Closed-walk bounds for the Γ-matrix Kitaev model on the pendant-spin CdSO₄ net, K = (1, 1, 1)

Spins 3/2, each with five anticommuting Hermitian matrices Γ that square to 1, sit on the infinite CdSO₄ net with one extra site hanging from every site. Its 3D cell has four sites (A1, A2, B1, B2), and A1(1,0,0) is A1 shifted by (1,0,0) cells. Each cell's six bonds form three symmetry classes:
class 1, K₁ = 1: A1–A1(1,0,0), A2–A2(0,1,0) (making chains)
class 2, K₂ = 1: A1–A2, A1–A2(0,0,1) (making chains)
class 3, K₃ = 1: A1–B2, A2–B1 (to the pendant sites, making dimers)
A site uses a different Γ for each of its bonds in H = Σ K ΓᵢΓⱼ. Bound the ground-state energy per site, e, without assuming a flux sector.

Bounds are rounded outwards (lower ones down, upper ones up). Gaps come from the printed bounds.

Kitaev's mapping turns H into free Majorana fermions with conserved bond signs uᵢⱼ = −uⱼᵢ = ±1. For the best signs, e = −⟨|ε|⟩/2, averaged over the eigenvalues ε of Mᵢⱼ = iKuᵢⱼ. Row sums show |ε| ≤ 5. The moments μₙ = ⟨εⁿ⟩ count closed walks, and odd loops cancel against their reverses. Let w₁, w₂, w₃, w₄ be the mean product of iu around these loops, from −1 (π flux) to 1:
w₁: A1–A2–A2(0,1,0)–A1(0,1,0)–A2(0,1,1)–A2(0,0,1), two hexagons a cell
w₂: A1–A1(1,0,0)–A2(1,0,0)–A2(1,1,0)–A1(1,1,0)–A1(0,1,0)–A2(0,1,1)–A2(0,0,1), four octagons a cell
w₃: A1–A2–A2(0,1,0)–A1(0,1,0)–A1(1,1,0)–A2(1,1,0)–A2(1,0,0)–A1(1,0,0), two octagons a cell
w₄: A1–A2–A2(0,1,0)–A2(0,2,0)–A1(0,2,0)–A2(0,2,1)–A2(0,1,1)–A2(0,0,1), two octagons a cell
With ΣK² = 5 at A1 and 1 at B1,
  μ₂ = 3
  μ₄ = 23
  μ₆ = 219 + 6w₁
  μ₈ = 2287 + 192w₁ + 16w₂ + 8w₃ + 8w₄
  μ₁₀ = 25203 + 4080w₁ + 640w₂ + 320w₃ + 320w₄ + 160v
where −1 ≤ v ≤ 1 averages the 32 further loops a cell that 10 steps can trace.

Cauchy–Schwarz gives e ≥ −√μ₂/2 ≥ −0.8661. An even polynomial that touches t = |ε| from above at 1 and 3 uses more:
  171 + 235t² − 23t⁴ + t⁶ − 384t = (t − 1)²(t − 3)²(19 + 8t + t²) ≥ 0.
Averaging gives 384⟨|ε|⟩ ≤ 566 + 6w₁, which is at most 572, at w₁ = 1. So e ≥ −143/192 > −0.7448.

For a trial sector, take u = 1 along each bond as listed, but −1 on A2–A2(0,1,0), A1–A2(0,0,1) and A1(0,1,0)–A2(0,1,0), repeated by (1,1,0), (1,−1,0) and (0,0,1). Then w₁ = 1, w₂ = −1, w₃ = −1 and w₄ = 1, and this sector has μ₄ = 23 and μ₆ = 225. Hölder's inequality gives e ≤ −√(μ₂³/μ₄)/2 ≤ −0.5417, and polynomials under |ε| of degree 8, 12 and 32 give −0.6142, −0.6375 and −0.6849. An uncertified band sum is −0.6919.

Any even polynomial above |ε| on [0, 5] bounds e from below once every loop is given its worst flux. A linear program picks one of each degree, and Sturm's theorem checks it. The last two columns describe the uncertified optimum, and like the gap they use the loop relations.
degree | loop types | e ≥ | with loop relations | relative gap to −0.6849 | touches at t | w₁, w₂, w₃, w₄
2 | 0 | −0.8661 | −0.8661 | 26% | 1.7 | –
4 | 0 | −0.8174 | −0.8174 | 19% | 1.5, 5.0 | –
6 | 1 | −0.7425 | −0.7425 | 8.4% | 1.0, 3.2 | 1
8 | 4 | −0.7348 | −0.7340 | 7.2% | 0.9, 3.1, 5.0 | 1, −1, −1, 1
10 | 11 | −0.7137 | −0.7128 | 4.1% | 0.7, 2.5, 3.6 | 1, 0.34, 0.34, 1
12 | 32 | −0.7115 | −0.7093 | 3.6% | 0.7, 2.5, 3.6, 5.0 | 0.86, 0.78, 0.86, 0.89
14 | 133 | −0.7048 | −0.7029 | 2.6% | 0.6, 2.1, 3.1, 3.8 | 0.34, 0.34, 0.34, 0.34
Two loops of type 1 merge into one of type 4, whose sign is their product. That relation requires 2w₁ − w₄ ≤ 1. Without the relations, the optimum at degree 8 has w₁ = 1 and w₄ = −1, which makes the left side 3.

The best lower bound is the table's entry for degree 14 with loop relations, from a separate polynomial that isn't printed. So −0.7029 ≤ e ≤ −0.6849. The 0.018 between the bounds is too wide for this energy argument to fix the sign of w₁, w₂ or w₃. Only w₁, w₂ and w₃ were tested in this way.